The head of the 3 ← 0 band of ⁹Be¹⁸O⁻

For the ²Σ⁺ state of ⁹Be¹⁸O⁻, with electron spin ignored, let ρ = r/(1.378 Å) > 0 be the scaled bond length and z = 1 − 1/ρ. At rotational quantum number J, in cm⁻¹,

H_J = 1.478(−d²/dρ² + J(J + 1)/ρ²) + V, V = 300000z² − 191000z³ − 295000z⁴ − 190000z⁵ + 2800000z⁶.

The constant B = 1.478 belongs to the reduced mass 6.0053 u. V was fitted to CCSD(T)/def2-TZVPPD energies from 1.15 to 1.76 Å (rms error 7 cm⁻¹ about its unrounded minimum) and made to keep a single well outside that range; the rounded numbers define H_J.

Its eigenvalues are E(v, J), v = 0, 1, …. The R branch has lines R(J) = E(3, J + 1) − E(0, J). Find a J at which they stop rising and turn back, and prove it. All claims are about this model, not about experiment.

Bounds, including derived ones, are rounded outwards (lower ones down, upper ones up). Widths come from the rounded bounds, not all of which are printed.

An uncertified grid solution has rotational constants B₀ = 1.46991 and B₃ = 1.42102. With m = J + 1 the lines are then near 3871.34 + 2.89093m − 0.04889m², highest at J ≈ 28.6. The centrifugal term −4Dm³, with D = 1.478²/300000 = 7.28×10⁻⁶, moves this to 27.8, and the grid's own lines peak at J = 28. A proof needs opposite signs for

R(28) − R(27) = E(3, 29) − E(3, 28) − E(0, 28) + E(0, 27),
R(29) − R(28) = E(3, 30) − E(3, 29) − E(0, 29) + E(0, 28).

Upper bounds alone decide neither. Sharp lower bounds up to v = 3 need a rough one on v = 4. Sturm's theorem gives V ≥ 232600(z − 0.0013)² − 2 on z < 1. This Kratzer potential has the exact levels 232600·0.9987²·(1 − g/n²) − 2, with g = 232600/1.478 = 157374.831 and n = v + ½ + √(g + (J + ½)²). Hence E(4, 27) ≥ 6245 (n = 402.156989), E(4, 28) ≥ 6324 (n = 402.227395), E(4, 29) ≥ 6406 (n = 402.300303) and E(4, 30) ≥ 6491 (n = 402.375710).

At J = 29, the 4 functions ρ^(442.8 + k) exp(−435ρ), k = 0, 1, 2, 3, have Ritz values θ = 1936.555, 3233.651, 4510.342, 5767.052, rounded up. The residuals (H − θᵢ)φᵢ of the Ritz vectors have the Gram matrix

G ≈ [58.4136, −274.079, 5.28061, 6.17955; −274.079, 1323.98, −379.668, 171.170; 5.28061, −379.668, 3440.43, −1046.08; 6.17955, 171.170, −1046.08, 6526.06].

The distances to 6406 are d = 4469.45, 3172.35, 1895.66, 638.949. Lehmann's lower bounds are the eigenvalues of the matrix form of Temple's formula,

θᵢδᵢⱼ − Gᵢⱼ/√(dᵢdⱼ) ≈ [1936.541, 0.073, −0.002, −0.004; 0.073, 3233.233, 0.155, −0.120; −0.002, 0.155, 4508.526, 0.950; −0.004, −0.120, 0.950, 5756.838],

namely E(0, 29) ≥ 1936.541, E(1, 29) ≥ 3233.232, E(2, 29) ≥ 4508.525 and E(3, 29) ≥ 5756.838.

The table's first two rows take their upper bounds from ρ^442.8 to ρ^445.8, times exp(−435ρ), and each later row adds one power at either end. Widths of enclosures are relative to 2B = 2.956, the spacing of lines near the band's origin. Bounds that are not printed are kept to 6 decimals. Lehmann's times leave out optimizing the Kratzer potential and the exponents.

lower bounds | width of E(0, 29) | width of E(3, 29) | R(28) − R(27) | R(29) − R(28) | time
Kratzer | 2840% | 16400% | [−570, 571] | [−570, 571] | 200 ms
Lehmann, 4 functions | 0.47% | 346% | [−11, 11] | [−11, 11] | 30 ms
Lehmann, 6 functions | 0.00081% | 330% | [−10, 10] | [−10, 10] | 30 ms
Lehmann, 8 functions | 3.4×10⁻⁵% | 0.35% | [0.021, 0.042] | [−0.083, −0.061] | 30 ms
Lehmann, 10 functions | 3.4×10⁻⁵% | 0.047% | [0.0298, 0.0326] | [−0.0734, −0.0704] | 50 ms
Lehmann, 12 functions | 3.4×10⁻⁵% | 0.00014% | [0.031214, 0.031224] | [−0.071856, −0.071846] | 50 ms

Both signs are first decided with 8 functions. The last row gives

J | E(0, J) | E(3, J + 1) | R(J)
27 | [1770.321120, 1770.321121] | [5683.627538, 5683.627542] | [3913.306417, 3913.306422]
28 | [1851.997529, 1851.997530] | [5765.335166, 5765.335170] | [3913.337636, 3913.337641]
29 | [1936.542922, 1936.542923] | [5849.808708, 5849.808712] | [3913.265785, 3913.265790]

So the R branch of ⁹Be¹⁸O⁻ turns back at J = 28, about 42.0 cm⁻¹ above the band's origin. The rigid estimate 28.6 is 1 line too late, and the corrected one, 27.8, names the right line.

Gaps and ratios use the printed bounds unless stated. Intermediate decimals and uncertified values are each rounded from full precision.